Bounds on the magnetization of the t–J–V model on the triangular tube at n = 2/3

Spin-½ electrons move on an infinite one-dimensional lattice with sites A, B and C in each cell, and the operators c are projected so that no site is doubly occupied. Each cell's bonds, with the far end's cell offset in brackets, are of two types:
  α (legs): A–A(1), B–B(1), C–C(1), with t = 1, J = 0.5
  β (rungs): A–B, A–C, B–C, with t = 1.5, J = 1.12
Each site has four bonds.

  H = Σ_bonds [−t T_ij + V n_i n_j + J(S_i·S_j − (1/4) n_i n_j)],

with T_ij = Σ_σ (c†_iσ c_jσ + h.c.), n_i = n_i↑ + n_i↓ and S_i the spin at i. Here V = 3. There are n = 2/3 electrons per site, or 2 per cell. Let m be twice the total Sᶻ per site, and e(m) the lowest energy per site at that m. How large can m be in a ground state, with and without a field term −b m?

Bounds are rounded outwards (lower ones down, upper ones up), and the lines' intercepts down. Percentages come from the printed numbers, and the percentage of saturation is rounded up.

Lower bounds come from Anderson's argument. In a symmetry-averaged state equivalent terms have equal means, so one cell of H − μ Σ n_i − 2bSᶻ has the same mean as any cluster operator h with the same total coefficient for each type of term. That mean is at least the lowest level of h over all particle numbers. All sites are equivalent. The coefficients are optimized on the sites A0 A1 B1 C1 A2, and then on A0 B0 C0 A1 B1 C1 A2 B2 C2, in 3 s a point. Sites are named by position, so B1 is site B of cell 1. Upper bounds are from matrix-product states of bond dimension up to 56. The gap between the two is given relative to the energy 1.681 that the lowest trial state gains over uncorrelated sites, filled at random. These have energy 2.487.

At m = 1/6, with sites numbered from 1 as listed, the coefficients on five sites, at μ = 9.6 and b = 0.65, round to
  h = −3(T_12 + T_25)/2 − 3.91(T_23 + T_24)/2 − 0.59 T_34 + 1.5(S_1·S_2 + S_2·S_5)/2 + 2.97(S_2·S_3 + S_2·S_4)/2 + 0.39 S_3·S_4 + 8.625(n_1 n_2 + n_2 n_5)/2 + 6.4(n_2 n_3 + n_2 n_4)/2 + 1.76 n_3 n_4 − 7.23(n_1 + n_5)/2 − 13.77 n_2 − 7.8(n_3 + n_4)/2 − 1.84 Sᶻ_2 − 2.06(Sᶻ_3 + Sᶻ_4)/2.
With 0, 1, 2, … electrons the lowest levels are about 0.00, −15.77, −17.545, −17.546, −17.551, −14.14. The proved minimum gives e ≥ [−17.5508 + 9.6 × 2 + 0.65 × 0.5]/3 ≥ 0.658. A separate certificate, not shown, has less rounded coefficients, and its own minimum over all particle numbers gives 0.659.

At m = 1/2, the coefficients on five sites, at μ = 9.56 and b = 1.12, round to
  h = −3(T_12 + T_25)/2 − 3.68(T_23 + T_24)/2 − 0.82 T_34 + 1.5(S_1·S_2 + S_2·S_5)/2 + 2.95(S_2·S_3 + S_2·S_4)/2 + 0.41 S_3·S_4 + 8.625(n_1 n_2 + n_2 n_5)/2 + 6.41(n_2 n_3 + n_2 n_4)/2 + 1.75 n_3 n_4 − 7.16(n_1 + n_5)/2 − 13.94 n_2 − 7.58(n_3 + n_4)/2 − 0.85(Sᶻ_1 + Sᶻ_5)/2 − 3.16 Sᶻ_2 − 2.71(Sᶻ_3 + Sᶻ_4)/2.
The levels are about 0.00, −16.48, −17.911, −17.909, −17.908, −14.56. The proved minimum gives e ≥ [−17.9109 + 9.56 × 2 + 1.12 × 1.5]/3 ≥ 0.963.

The table's other lower bounds, including all those on 9 sites, come from separate certificates that are not shown. Unless stated otherwise, what follows uses the better lower bound in each row. Full polarization is m = 2/3. Each certificate holds at every m, as a line of slope b below e(m).
m | lower bound, 5 sites | lower bound, 9 sites | upper bound | gap | the better bound's line
0 | 0.599 | 0.788 | 0.806 | 1.1% | 0.788 + 0.001m
1/6 | 0.659 | 0.896 | 0.941 | 2.7% | 0.781 + 0.688m
2/9 | 0.697 | 0.934 | 0.986 | 3.1% | 0.78 + 0.69m
1/3 | 0.791 | 1.011 | 1.078 | 4.0% | 0.779 + 0.695m
4/9 | 0.902 | 1.089 | 1.176 | 5.2% | 0.622 + 1.049m
1/2 | 0.963 | 1.148 | 1.230 | 4.9% | 0.618 + 1.06m
2/3 | 1.152 | 1.330 | 1.398 | 4.0% | –
At full polarization any large enough b will do, so no line is listed.

Without a field, no line may lie above a trial energy at the ground state's m. Here the state with m = 0 reaches 0.806, so m ≤ (0.806 − 0.781)/0.688 ≤ 0.04. That is 6% of saturation at most. By convexity and spin reversal e(0) is the minimum, so full polarization costs at least 1.330 − 0.806 = 0.524 and at most 1.398 − 0.788 = 0.61 per site. To beat the state with m = 0, saturation needs b ≥ (1.330 − 0.806)/(2/3) ≥ 0.786.

In a field, m minimizes e − bm. A line a + sm and a trial value Φ of e − bm then require a + (s − b)m ≤ Φ.
  At b = 0.2 the state with m = 0 reaches 0.806, so m ≤ (0.806 − 0.781)/(0.688 − 0.2) ≤ 0.06.
  At b = 0.4 the state with m = 0 reaches 0.806, so m ≤ (0.806 − 0.781)/(0.688 − 0.4) ≤ 0.09.
  At b = 0.6 the state with m = 0 reaches 0.806, so m ≤ (0.806 − 0.781)/(0.688 − 0.6) ≤ 0.29.
  At b = 0.8 the table's lines give no useful limit on m.

Convexity also brackets the field that holds a given m between chords:
  m = 1/6: b ≥ (0.896 − 0.806)/(1/6) ≥ 0.54 and b ≤ (1.230 − 0.896)/(1/3) ≤ 1.01
  m = 2/9: b ≥ (0.934 − 0.806)/(2/9) ≥ 0.57 and b ≤ (1.398 − 0.934)/(4/9) ≤ 1.05
  m = 1/3: b ≥ (1.011 − 0.806)/(1/3) ≥ 0.61 and b ≤ (1.398 − 1.011)/(1/3) ≤ 1.17
  m = 4/9: b ≥ (1.089 − 0.806)/(4/9) ≥ 0.63 and b ≤ (1.398 − 1.089)/(2/9) ≤ 1.40
  m = 1/2: b ≥ (1.148 − 0.806)/0.5 ≥ 0.68 and b ≤ (1.398 − 1.148)/(1/6) ≤ 1.50